Casimir bounds for Cr₁₅ as a triangle between two hexagons

All 15 sites are Cr³⁺ (s = 3/2). H = Σ J Sᵢ·Sⱼ over 24 bonds (model values, cm⁻¹):
J = 20 on 1–6, 2–3, 4–5, 7–12, 8–9, 10–11
J = 16 on 2–13, 4–14, 6–15, 8–13, 10–14, 12–15
J = 10 on 1–3, 1–5, 3–5, 7–9, 7–11, 9–11
J = 6 on 1–2, 3–4, 5–6, 7–8, 9–10, 11–12
Bound E₀, the lowest of its 1.1×10⁹ energies, by splitting H into solvable pieces.

Bounds are rounded outwards (lower ones down, upper ones up). Gaps, the slack and its shares come from the printed numbers.

If H is a sum of pieces, E₀ is at least the sum of their lowest eigenvalues. S(A) sums the spins on the sites A, so S(A)² = Σ s(s+1) + 2Σ Sᵢ·Sⱼ. Two such spins of sizes a and b, coupled to c (written a ⊗ b → c), have S(A)·S(B) = [c(c+1) − a(a+1) − b(b+1)]/2. Images are under the 6 symmetries generated by (1 3 5)(2 4 6)(7 9 11)(8 10 12)(13 14 15) and (1 7)(2 8)(3 9)(4 10)(5 11)(6 12).

Minimizing each bond, E₀ ≥ −6×6×(3/2)×(3/2 + 1) − 6×10×(3/2)×(3/2 + 1) − 6×20×(3/2)×(3/2 + 1) − 6×16×(3/2)×(3/2 + 1) = −1170. That would need S₁·S(2,3,5,6) = −4×3.75 = −15, below its minimum −10.5.

A star is a site with some of its neighbours. A linear program shares the couplings among stars:
  5 S₁·S(2,3,5,6) ≥ −5×(3/2)×(6 + 1) = −52.5 [6 images]
  S₂·S(1,3,13) ≥ −(3/2)×(9/2 + 1) = −8.25 [6 images]
  14 S₂·S(3,13) ≥ −14×(3/2)×(3 + 1) = −84; likewise S₄·S(5,14), S₆·S(1,15), S₈·S(9,13), S₁₀·S(11,14) and S₁₂·S(7,15)
  S₁₃·S(2,8) ≥ −(3/2)×(3 + 1) = −6; likewise S₁₄·S(4,10) and S₁₅·S(6,12)
Pairs in several pieces get their full J: 5 + 1 = 6 on 1–2; 2×5 = 10 on 1–3; 14 + 5 + 1 = 20 on 1–6; 14 + 2×1 = 16 on 2–13 (and pairs equivalent by symmetry). So E₀ ≥ −6×52.5 − 6×8.25 − 6×84 − 3×6 = −886.5. No weights do better: ⟨Sᵢ·Sⱼ⟩ = −2.25 on 1–2, 3–4, 5–6, 7–8, 9–10, 11–12; −2.625 on 1–3, 1–5, 3–5, 7–9, 7–11, 9–11; −3 on 1–6, 2–3, 2–13, 4–5, 4–14, 6–15, 7–12, 8–9, 8–13, 10–11, 10–14, 12–15 obeys all such inequalities at this energy. But it makes S(1,2,3)² = 11.25 + 2×(−2.25 − 2.625 − 3) = −4.5, below its minimum 0.75.

Adding triangles:
  3 S(1,2,3)² ≥ 3×(1/2)×(3/2) = 2.25; likewise S(1,5,6)², S(3,4,5)², S(7,8,9)², S(7,11,12)² and S(9,10,11)²
  2 S(1,3,5)² ≥ 2×(1/2)×(3/2) = 1.5; likewise S(7,9,11)²
  14 S₂·S(3,13) ≥ −14×(3/2)×(3 + 1) = −84; likewise S₄·S(5,14), S₆·S(1,15), S₈·S(9,13), S₁₀·S(11,14) and S₁₂·S(7,15)
  2 S₁₃·S(2,8) ≥ −2×(3/2)×(3 + 1) = −12; likewise S₁₄·S(4,10) and S₁₅·S(6,12)
Pairs in several pieces get their full J: 6 + 4 = 10 on 1–3; 14 + 6 = 20 on 1–6; 14 + 2 = 16 on 2–13 (and pairs equivalent by symmetry). Subtract the squares' s(s+1) terms, 66×3.75 = 247.5. So E₀ ≥ 6×2.25 + 2×1.5 − 6×84 − 3×12 − 247.5 = −771. Bicliques such as S(1,3)·S(2,5) gain nothing.

S(A)², S(B)² and S(A)·S(B) commute, so mixed pieces are solvable too, bonded or not:
  3.85 S₁·S(2,3,5,6) + 0.725 S(2,3,5,6)² is least at 3/2 ⊗ 3 → 3/2: 3.85×(−6) + 0.725×12 = −14.4 [6 images]
  0.95 S₁·S(3,5,6) + 0.2 S(3,5,6)² is least at 3/2 ⊗ 7/2 → 2: 0.95×(−6.75) + 0.2×15.75 = −3.2625 [6 images]
  −1.45 S(1,2)·S(4,5) + 0.15 S(1,2)² + 1.275 S(4,5)² is least at 3 ⊗ 1 → 4: −1.45×3 + 0.15×12 + 1.275×2 = 0 [6 images]
  11.2 S₂·S(3,13) ≥ −11.2×(3/2)×(3 + 1) = −67.2; likewise S₄·S(5,14), S₆·S(1,15), S₈·S(9,13), S₁₀·S(11,14) and S₁₂·S(7,15)
  4.8 S₁₃·S(2,8) ≥ −4.8×(3/2)×(3 + 1) = −28.8; likewise S₁₄·S(4,10) and S₁₅·S(6,12)
  −0.4 S₁·S₄ ≥ −0.4×(3/2)×(3/2) = −0.9; likewise S₂·S₅, S₃·S₆, S₇·S₁₀, S₈·S₁₁ and S₉·S₁₂
Pairs in several pieces get their full J: 3.85 + 1.45 + 0.4 + 0.3 = 6 on 1–2; 2×3.85 + 1.45 + 2×0.95 + 0.4 − 1.45 = 10 on 1–3; 2×1.45 + 0.4 − 0.4 − 2×1.45 = 0 on 1–4; 11.2 + 3.85 + 2.55 + 1.45 + 0.95 = 20 on 1–6; 1.45 − 1.45 = 0 on 2–4; 11.2 + 4.8 = 16 on 2–13 (and pairs equivalent by symmetry). Subtract the squares' s(s+1) terms, 38.1×3.75 = 142.875. So E₀ ≥ −6×14.4 − 6×3.2625 − 6×67.2 − 3×28.8 − 6×0.9 − 142.875 = −743.85.

Any state's mean energy bounds E₀ from above. A collinear state with 3, 4, 6, 9, 10, 12, 13 down frustrates 1–2, 1–5, 3–4, 7–8, 7–11, 9–10 and gives −6×45 − 6×36 − 4×22.5 − 2×13.5 + 4×13.5 + 2×22.5 = −504. In a coupled state Sᵢ acts as gᵢS(A) (projection theorem), with g = 1 at first. Joining A to B adds the energy K times the product S(A)·S(B), where K = Σ J gᵢgⱼ over the bonds between them:
  Align S(1,15) to 3: g = 1/2.
  Align S(3,13) to 3: g = 1/2.
  Align S(5,14) to 3: g = 1/2.
  S₄ with S(5,14), 3/2 ⊗ 3 → 3/2: product (3.75 − 3.75 − 12)/2 = −6, K = 20×(1/2) + 16×(1/2) = 18, energy −108; g scales by (3.75 − 6)/3.75 = −3/5 and 8/5.
  S₂ with S(3,13), 3/2 ⊗ 3 → 3/2: product (3.75 − 3.75 − 12)/2 = −6, K = 20×(1/2) + 16×(1/2) = 18, energy −108; g scales by (3.75 − 6)/3.75 = −3/5 and 8/5.
  S(4,5,14) with S₁₁, 3/2 ⊗ 3/2 → 3: product (12 − 3.75 − 3.75)/2 = 2.25, K = 0, energy 0; g scales by 1/2 and 1/2.
  S(2,3,13) with S₉, 3/2 ⊗ 3/2 → 3: product (12 − 3.75 − 3.75)/2 = 2.25, K = 0, energy 0; g scales by 1/2 and 1/2.
  S(2,3,9,13) with S₈, 3 ⊗ 3/2 → 3/2: product (3.75 − 12 − 3.75)/2 = −6, K = 20×(1/2) + 16×(2/5) = 16.4, energy −98.4; g scales by (12 − 6)/3.75 = 8/5 and −3/5.
  S(4,5,11,14) with S₁₀, 3 ⊗ 3/2 → 3/2: product (3.75 − 12 − 3.75)/2 = −6, K = 20×(1/2) + 16×(2/5) = 16.4, energy −98.4; g scales by (12 − 6)/3.75 = 8/5 and −3/5.
  S(1,15) with S₆, 3 ⊗ 3/2 → 3/2: product (3.75 − 12 − 3.75)/2 = −6, K = 20×(1/2) + 16×(1/2) = 18, energy −108; g scales by (12 − 6)/3.75 = 8/5 and −3/5.
  S(1,6,15) with S₇, 3/2 ⊗ 3/2 → 3: product (12 − 3.75 − 3.75)/2 = 2.25, K = 0, energy 0; g scales by 1/2 and 1/2.
  S(2,3,8,9,13) with S(4,5,10,11,14), 3/2 ⊗ 3/2 → 1: product (2 − 3.75 − 3.75)/2 = −2.75, K = 6×(−12/25)×(16/25) + 10×(16/25)×(16/25) + 6×(−3/5)×(4/5) + 10×(4/5)×(4/5) = 5.7728, energy −15.8752; g scales by 1/2 and 1/2.
  S(2,3,4,5,8,9,10,11,13,14) with S₁₂, 1 ⊗ 3/2 → 5/2: product (8.75 − 2 − 3.75)/2 = 1.5, K = 6×(2/5) = 2.4, energy 3.6; g scales by (2 + 1.5)/8.75 = 2/5 and 3/5.
  S(1,6,7,15) with S(2,3,4,5,8…14), 3 ⊗ 5/2 → 1/2: product (0.75 − 12 − 8.75)/2 = −10, K = 11.6432, energy −116.432.
So E₀ ≤ −3×108 − 2×98.4 − 15.8752 + 3.6 − 116.432 = −649.5072, with S = 1/2.

method | certified E₀ | relative gap to −678.33
24 bonds | ≥ −1170.00 | 72%
+ 93 stars | ≥ −886.50 | 31%
+ 8 triangles | ≥ −771.00 | 14%
+ 6 bicliques | ≥ −771.00 | 14%
33 pieces as above | ≥ −743.85 | 9.7%
best mixed pieces found on pairs, ≤ 6 connected sites, stars or bicliques (0.2 s) | ≥ −743.45 | 9.6%
SDP, ⟨O†O⟩ ≥ 0 for O linear in the spins (19 moments, <0.1 s) | ≥ −872.47 | 29%
SDP, O quadratic (962 moments, 2 s) | ≥ −688.92 | 1.6%
collinear | ≤ −504.00 | 26%
coupled | ≤ −649.50 | 4.3%
matrix-product state (80 multiplets kept, S = 1/2, 3 s) | ≤ −678.33 | 0

Uncertified ⟨Sᵢ·Sⱼ⟩, averaged over images, in the matrix-product state (coupled state in brackets): 0.48 (0.69) on 1–2, −1.18 (−0.92) on 1–3, −3.01 (−3.00) on 1–6, −2.75 (−2.70) on 2–13. The last split's slack, −678.33 + 743.85 = 65.52, divides among its pieces by how far their means in that state (from unrounded correlations) exceed their minima:
piece | mean | minimum | share with images
3.85 S₁·S(2,3,5,6) + 0.725 S(2,3,5,6)² | −10.97 | −14.4 | 31%
11.2 S₂·S(3,13) | −64.5 | −67.2 | 25%
−1.45 S(1,2)·S(4,5) + 0.15 S(1,2)² + 1.275 S(4,5)² | 2.55 | 0 | 23%
4.8 S₁₃·S(2,8) | −26.4 | −28.8 | 11%
0.95 S₁·S(3,5,6) + 0.2 S(3,5,6)² | −2.68 | −3.2625 | 5%
−0.4 S₁·S₄ | −0.44 | −0.9 | 4%
Rounding makes the shares total 99%.